A pseudospin-7/2 Bose gas with collision energies 0, 1, 2, 1: bounds for all particle numbers

N bosons share the 8 states of a pseudospin f = 7/2, such as the lowest Landau level of a sphere with 7 vortices. With n_F the number of pairs of total spin F = 1, 3, 5, 7,
H = n₃ + 2 n₅ + n₇.
Bound the ground-state energy E_N for every N, and the energy per pair e = lim 2E_N/N².

Bounds are rounded outwards (lower ones down, upper ones up).

The energy per pair is linear in the fractions x_F of pairs with each F, and any condensate bounds it from above. In one Zeeman state the x_F are squared Clebsch–Gordan coefficients, and the energies are about 1 for |7/2⟩, 1.462 for |5/2⟩, 1.256 for |3/2⟩ and 1.029 for |1/2⟩. The lowest has x = (0, 0, 0, 1). Among all superpositions of two Zeeman states, the following have the two lowest interior minima. The state √p |7/2⟩ + √(1 − p) |−7/2⟩ has p² + (1 − p)² + (12/13) p(1 − p), which is 19/26 ≤ 0.731 at p = 1/2. The state √p |3/2⟩ + √(1 − p) |−1/2⟩ has (49/39) p² + (281/273) (1 − p)² + (352/273) p(1 − p), which is 65407/74256 ≤ 0.881 at p = 105/272. A search over all 8 amplitudes finds nothing below the best of these, so e ≤ 0.731, with x ≈ (0.292, 0.186, 0.022, 0.500).

For k = 1, …, 7, the rank-k multipole's square, N + 2 Σ R_k(F) n_F with the 6j symbol R_k(F) = 8{7/2 7/2 F; 7/2 7/2 k}, isn't negative. So G_k = Σ R_k(F) x_F ≥ −1/(N − 1), which tends to 0. Minimizing over the x_F under such conditions bounds e from below. Start from e ≥ 0 at x₁ = 1, and each time impose the violated one that gains most. Bounds come from the unrounded minima.
1. G₃ = (−143 x₁ + 93 x₃ − 3 x₅ + 49 x₇)/231 is −13/21 there. Imposing G₃ ≥ 0 gives e ≥ 0.605, at x₁ = 93/236 and x₃ = 143/236. In its place, G₁ (which was −0.94) would give 0.546, G₆ (which was −0.33) would give 0.392 and G₅ (which was −0.048) would give 0.232.
2. G₅ = (−143 x₁ − 39 x₃ + 1089 x₅ + 49 x₇)/3003 is −0.0266 there. Imposing G₅ ≥ 0 gives e ≥ 0.702, at x₁ ≈ 0.3663, x₃ ≈ 0.5654 and x₅ ≈ 0.0683. In its place, G₁ (which was −0.74) would give 0.701 and G₄ (which was −0.12) would give 0.668.
3. G₁ = (−59 x₁ − 39 x₃ − 3 x₅ + 49 x₇)/63 is −0.696 there. Imposing G₁ ≥ 0 gives e ≥ 0.730, at x₁ ≈ 0.292, x₃ ≈ 0.186, x₅ ≈ 0.022 and x₇ ≈ 0.500. In its place, G₄ (which was −0.083) would give 0.717.
All 7 now hold. As Σ x_F = 1,
x₃ + 2 x₅ + x₇ = 19/26 + (11/13) G₃ + (99/28) G₅ + (15/364) G₁,
so for every N, (19/26) N(N − 1) − (115/26) N ≤ 2E_N ≤ (19/26) N(N − 1).

The two sides meet: e = 19/26, against a mean of 11/9 over all pair states. So the condensate √(1/2) |7/2⟩ + √(1/2) |−7/2⟩ is a global minimum, and any other also has G₁ = G₃ = G₅ = 0. Unrounded, the best condensate has G₁ = 0, G₂ ≈ 0.47, G₃ = 0, G₄ ≈ 0.071, G₅ = 0, G₆ ≈ 0.0023, G₇ ≈ 0.27.

At finite N, the bounds on E_N are:
N | ≥ (same certificate) | ≥ (linear program at this N) | ≤ (diagonalization) | ≤ (condensate)
6 | −2.4 | 7.3 | 8.6 | 11.0
8 | 2.7 | 15.3 | 17.0 | 20.5
9 | 6.4 | 20.4 | 22.9 | 26.4
12 | 21.6 | 39.8 | 43.1 | 48.3
16 | 52.3 | 75.6 | 80.9 | 87.7